Is there a complete gap above band 1 of an oblique lattice with plane group p2?

An atom in the infinite continuum has H = −∇² + V with

V = −1.5 cos x − 2.5 cos(x − y).

The coordinates are the phases bᵢ·r of the cell's reciprocal basis, so ∇² = ∂x² + 0.5∂x∂y + 1.5∂y², with energies in units of ħ²b₁²/2m. Reciprocal vectors G = (h, j) have integer entries, and |G|² = h² + 0.5hj + 1.5j². Bound Δ = min E₂(k) − max E₁(k), over the whole Brillouin zone of the primitive cell. Γ is the point k = 0.

Bounds are rounded outwards (lower ones down, upper ones up), and squared distances are rounded up. Percentages and bounds on Δ come from the printed numbers, unless marked “before rounding” or “by slope”.

Term by term, V ≥ v = −(1.5×1 + 2.5×1) = −4. Treated as separate oscillators (uncertified), the wells give Δ ≈ 1.4.

well at (in units of π) | per primitive cell | V | curvatures κ | quanta √(2κ) | lowest level
(0, 0) | 1 | −4.00 | 0.976, 5.52 | 1.40, 3.32 | −1.64

Symmetry and time reversal leave 1/2 of the zone, a polygon with corners (3/23, −12/23), (−3/23, 12/23), (14/23, −10/23), (9/23, 10/23) and (9/23, −13/23), where |k|² ≤ 12/23. Plane waves up to a cutoff give upper bounds. On the rest H(k) ≥ d(G) = (|G| − |k|max)² − 4. If every d exceeds −0.5, subtracting Σ V|G⟩⟨G|V/(d + 0.5) over them (Schur) gives a lower matrix, whose levels below −0.5 are lower bounds at every k. Where a coarse search puts the edges, the two matrices give:

G² up to | waves | least d | E₁ at (0, 1/2) | E₂ at (0, 1/2)
4.5 | 13 | (√6 − 0.722)² − 4 ≈ −1.0 | ≤ −1.66, no lower bound | ≤ −0.49, no lower bound
9 | 27 | (√12 − 0.722)² − 4 ≈ 3.5 | [−1.833, −1.812] | [−0.740, −0.715]
18 | 51 | (√19.5 − 0.722)² − 4 ≈ 9.6 | [−1.82021, −1.82011] | [−0.72670, −0.72656]

With 51 waves, the symmetry points and corners show that Δ ≤ −0.72 + 1.83 = 1.11:

k | levels for V = 0 | E₁ | E₂
Γ | 0, 1 (×2) | [−1.85, −1.84] | [−0.61, −0.60]
(1/2, 0) | 1/4 (×2) | [−1.84, −1.83] | [−0.69, −0.68]
(0, 1/2) | 3/8 (×2) | [−1.83, −1.82] | [−0.73, −0.72]
(1/2, −1/2) | 1/2 (×2) | [−1.83, −1.82] | [−0.66, −0.65]
(3/23, −12/23) | 9/23 (×2) | [−1.83, −1.82] | [−0.72, −0.71]
(14/23, −10/23) | 12/23 (×3) | [−1.83, −1.82] | [−0.68, −0.67]

In between, use that H(k) − |k|² is affine in k. Cut the domain into six cells and freeze the lowest state of each centre. Its energy is at least E₁ and convex in k, so the corners prove E₁ ≤ −1.54:

corners | top Ritz value there
(0, 0), (−3/23, 12/23), (9/23, 10/23) | −1.67, −1.72, −1.68
(3/23, −12/23), (0, 0), (6/23, −1/23) | −1.65, −1.79, −1.78
(3/23, −12/23), (14/23, −10/23), (6/23, −1/23) | −1.70, −1.74, −1.72
(3/23, −12/23), (14/23, −10/23), (9/23, −13/23) | −1.75, −1.75, −1.81
(6/23, −1/23), (0, 0), (9/23, 10/23) | −1.80, −1.76, −1.62
(6/23, −1/23), (14/23, −10/23), (9/23, 10/23) | −1.81, −1.57, −1.54

For E₂, cut the domain afresh, and in each cell add to the lower matrix a large multiple of the projector on the centre's lowest state. That has rank one, so the least eigenvalue μ is still at most E₂. For any point c, μ − |k − c|² is concave in k, so its least value at the corners bounds the whole cell. With rounded entries this gives E₂ ≥ −1.09:

corners | μ there | c | squared distance to c | least difference
(0, 0), (−3/23, 12/23), (9/23, 10/23) | −0.73, −0.73, −0.80 | (0.2, 0.26) | 0.17, 0.17, 0.10 | −0.90
(3/23, −12/23), (0, 0), (6/23, −1/23) | −0.83, −0.61, −0.69 | (0.17, −0.37) | 0.04, 0.21, 0.19 | −0.88
(3/23, −12/23), (14/23, −10/23), (6/23, −1/23) | −0.83, −0.69, −0.69 | (0.17, −0.37) | 0.04, 0.19, 0.19 | −0.88
(3/23, −12/23), (14/23, −10/23), (9/23, −13/23) | −0.76, −0.74, −0.69 | (0.35, −0.48) | 0.06, 0.08, 0.02 | −0.82
(6/23, −1/23), (0, 0), (9/23, 10/23) | −0.66, −0.68, −0.86 | (0.26, 0.29) | 0.17, 0.24, 0.06 | −0.92
(6/23, −1/23), (14/23, −10/23), (9/23, 10/23) | −0.67, −0.76, −0.85 | (0.49, 0.04) | 0.08, 0.33, 0.23 | −1.09

Conversely, E₁ ≥ −1.82021 at (0, 1/2) and E₂ ≤ −0.72656 there too, so Δ ≤ 1.09365. The slack is the distance to that, as a share of its size. Now bisect the worst cell repeatedly, each half keeping its parent's bound if that is better. Here the corner values and distances aren't rounded. For comparison, the last column uses only that √(E + 4) has slope at most 1 in k, with at least as many cells.

cells | max E₁ ≤ | min E₂ ≥ | Δ ≥ | slack | time | Δ ≥, by slope
3 + 3 | −1.21 | −1.35 | −0.14 | 113% | 13 ms | −4.21
6 + 6 | −1.54 | −1.08 | 0.46 | 58% | 34 ms | −2.43
24 + 24 | −1.770 | −0.755 | 1.015 | 7.2% | 0.2 s | −0.34
100 + 100 | −1.8144 | −0.7268 | 1.0876 | 0.55% | 0.7 s | 0.44
400 + 100 | −1.82005 | −0.72671 | 1.09334 | 0.028% | 1.6 s | 0.80

So 1.09334 ≤ Δ ≤ 1.09365, and the gap is complete. Before rounding, the cutoff's uncertainty in the two levels behind the upper bound makes up 76% of this interval. Discarding the cells whose bounds rule them out puts the minimum within 0.17 of (0, 1/2), up to symmetry. The oscillator estimate is about 1.3 times the gap.

The same proof at other depths gives:

V scaled by | max E₁ | min E₂ | Δ
0.25 | [0.08, 0.09] | [0.29, 0.30] | [0.20, 0.22]
0.5 | [−0.49, −0.48] | [0.07, 0.08] | [0.55, 0.57]
0.75 | [−1.13, −1.12] | [−0.28, −0.27] | [0.84, 0.86]
1 | [−1.82021, −1.82005] | [−0.72671, −0.72656] | [1.09334, 1.09365]